Lower bounds from smaller clusters, for charges (−1, −1, +2, −1) of masses (1.5, 1.5, 1, 1)

Four point charges move in continuous three-dimensional space, with H = Σ pᵢ²/2mᵢ + Σᵢ<ⱼ qᵢqⱼ/rᵢⱼ and ħ = 1. Particles 1 to 4 have charges −1, −1, +2, −1 and masses 1.5, 1.5, 1, 1. E is the bottom of the spectrum, at zero total momentum, with identical particles symmetric in space. Labels such as 13 name groups of particles. Bound E by splitting H.

Bounds are rounded outwards (lower ones down, upper ones up), with each ν in the sums over pairs rounded down. Gaps, and percentages of them, come from the printed numbers.

If H is split into pieces, E is at least the sum of their ground energies. An attraction −g/r with kinetic energy νk²/2, where the momentum k is conjugate to the separation, has the ground energy −g²/(2ν). An isolated pair has ν = 1/mᵢ + 1/mⱼ:
attracting pairs | g | ν | energy alone
13, 23 | 2 | 5/3 | −1.2
34 | 2 | 2 | −1

Drop the repulsions (12, 14, 24) and divide each particle's kinetic energy equally among its attractions. Rounded down, the pairs get ν₁₃ = ν₂₃ = 1; ν₃₄ = 4/3, so E ≥ −½[2 × 4/1 + 4/(4/3)] = −5.5000. Better, particle 3 gives 0.44 to 13, 0.45 to 23 and 0.11 to 34. Then ν₁₃ = 1.106; ν₂₃ = 1.116; ν₃₄ = 1.11, and E ≥ −½[4/1.106 + 4/1.116 + 4/1.11] ≥ −5.4023.

At zero total momentum p₁ can be eliminated, and any combination Σcₙpₙ with cⱼ − cᵢ = 1 (and c₁ = 0) is conjugate to the separation of i and j. A semidefinite program picks
k₁₃ = 0.68p₂ + p₃ + 0.68p₄, ν₁₃ = 1.425
k₂₃ = −0.68p₂ + 0.32p₃ − 0.01p₄, ν₂₃ = 1.425
k₃₄ = −0.23p₃ + 0.77p₄, ν₃₄ = 1.692
To three decimals, Σνk² is 1.318p₂² + 1.66p₃² + 1.662p₄² + 1.318p₂·p₃ + 1.337p₂·p₄ + 1.33p₃·p₄, and twice the kinetic energy is 1.333p₂² + 1.667p₃² + 1.667p₄² + 1.333p₂·p₃ + 1.333p₂·p₄ + 1.333p₃·p₄. Unrounded, the latter minus the former is positive semidefinite. So E ≥ −½[2 × 4/1.425 + 4/1.692] ≥ −3.9891.

A triple can also keep part of a repulsion. Each takes a positive part of the kinetic form, which fixes its three ν (rounded here, with their shares of the isolated values; the rest of each is spent in triples that lack that pair). Its energy is at least inf (hφ)/φ for its Hamiltonian h and any φ > 0 (Barta). Here log φ is a polynomial of 255 terms in compactified distances, and Bernstein expansions verify the infimum. With optimized shares:
123: potential −1.12/r₁₃ − 1.12/r₂₃ + 1/r₁₂, with ν₁₃ = 0.8910 (53%), ν₂₃ = 0.8910 (53%), ν₁₂ = 0.3814 (29%). Its pair 13 alone would have −0.7039, and the triple is above −0.81587.
134 (and likewise 234): potential −0.88/r₁₃ − 1/r₃₄ + 1/r₁₄, with ν₁₃ = 0.7443 (45%), ν₃₄ = 0.9683 (48%), ν₁₄ = 0.4604 (28%). Its pair 13 alone would have −0.5202, and the triple is above −0.53744.
So E ≥ −0.81587 − 2 × 0.53744 ≥ −1.8908.

From above, 200 correlated Gaussians give E ≤ −1.7966, in ball arithmetic. Relative to that energy:
pieces | E ≥ | gap | seconds
pairs, equal shares | −5.5000 | 206% | –
pairs, tuned shares | −5.4023 | 201% | –
pairs, mixed momenta | −3.9891 | 122% | 0.03
triples | −1.8908 | 5.2% | 36
Thus −1.8908 ≤ E ≤ −1.7966, from the row for triples. Triples close 96% of the gap that pairs leave.

The rest is uncertified. The triples' own trial energies add up to −1.8782, so up to about 13% of their gap comes from bounding them, and the rest from the splitting. With the repulsions dropped, the best triples would give about −3.91. In the Gaussian state the repulsion is 0.619 (12) and 0.538 (14, 24), or 53% of the pairs' gap of 2.1925. Each triple's mean in that state exceeds its bound. The last column is the loss, relative to |E|, of the best splitting without that triple and its copies.
triple | mean | excess, over all copies | loss without it
123 | −0.78357 | 0.03230 | 44%
134 (×2) | −0.50653 | 0.06182 | 66%

The relaxations' optimal ⟨1/r⟩, beside the Gaussian state's:
pairs | coupling | pairs' optimum | triples' optimum | Gaussians
12 | +1 | dropped | 0.52 | 0.619
13, 23 | −2 | 1.40 | 0.95 | 1.01
14, 24 | +1 | dropped | 0.33 | 0.269
34 | −2 | 1.18 | 0.55 | 0.356